The vorticity at which a superconducting disc nucleates in a non-uniform field

The linearized Ginzburg–Landau operator H = (−i∇ − A)² − 6r² acts on the continuum disc r < 1, with ∂ψ/∂r = −½ψ at r = 1. The field is B = 2 − 4r², plus a line of 2/3 flux quanta at the centre, where ψ vanishes, so A_φ = (2/3)/r + r − r³. Which angular factor e^(imφ) has the lowest level E, and what is E?

Bounds are rounded outwards (lower ones down, upper ones up). Gaps come from the printed numbers.

The enclosed flux is Φ = 2/3 + r² − r⁴ quanta, and sector m has the potential (m − Φ)²/r² − 6r². Since 2/3 ≤ Φ ≤ 11/12, any m < 0 or m > 1 has a higher potential everywhere than the nearer of those two, and can't be lowest. Put x = r² and write the radial function as r^|m − 2/3| f(x). For f > 0 obeying the boundary conditions, a sector's lowest level lies within the range of Hf/f (Barta). When its numerator and denominator are expanded in x^j(1 − x)^(n − j), with n the larger degree, Hf/f is a weighted mean of the ratios of their coefficients. Numerical solutions suggest separating the sectors at −0.4.

m = 1: Hf = [−12x f″ − 16f′ − (2 + 13x + 6x² − 3x³)f]/3, with f′(1) = −(5/12)f(1).
  f = 12 + 5x − 5x², f′ = 5 − 10x,
  Hf/f = (−104 + 114x − 127x² + 71x³ + 45x⁴ − 15x⁵)/(36 + 15x − 15x²).
The ratios are −104/36 ≈ −2.89, −406/195 ≈ −2.08, −711/405 ≈ −1.76, −666/405 ≈ −1.64, −258/195 ≈ −1.32, −16/36 ≈ −0.44, all below −0.4.

m = 0: Hf = [−12x f″ − 20f′ + (4 − 19x − 6x² + 3x³)f]/3, with f′(1) = −(7/12)f(1).
  f = 16 − x − 3x², f′ = −1 − 6x,
  Hf/f = (84 − 116x − 89x² + 111x³ + 15x⁴ − 9x⁵)/(48 − 3x − 9x²).
The ratios are 84/48 ≈ 1.75, 304/237 ≈ 1.28, 287/459 ≈ 0.63, −12/435 ≈ −0.03, −74/201 ≈ −0.37, −4/36 ≈ −0.11, all above −0.4.

So the ground state has m = 1. Polynomials fitted to flatten Hf/f about the numerical energies, checked exactly, for it and for m = 0, which lies about 1.90 higher:
degree | E ≥ | E ≤ | m = 0 level ≥ | ≤ | E's gap/splitting | seconds
3 | −1.65 | −1.48 | 0.22 | 0.46 | 0.089 | 0.01
4 | −1.5674 | −1.5651 | 0.3283 | 0.3348 | 0.0012 | 0.01
6 | −1.566316 | −1.566271 | 0.331646 | 0.331667 | 2.4e-5 | 0.02
8 | −1.56629355 | −1.56629320 | 0.33165626 | 0.33165654 | 1.8e-7 | 0.03

The candidate sectors' lowest levels are about 0.332 (m = 0) and −1.566 (m = 1).

The lowest sector as B is scaled, with the flux line fixed:
factor | m | lower | upper
0.3 | 1 | −1.4340 | −1.4339
0.55 | 1 | −1.4904 | −1.4903
0.85 | 1 | −1.5447 | −1.5446
1 | 1 | −1.5663 | −1.5662
1.1 | 1 | −1.5787 | −1.5786
So E is lower at factor 0.55 than at 0.3, although the field is stronger.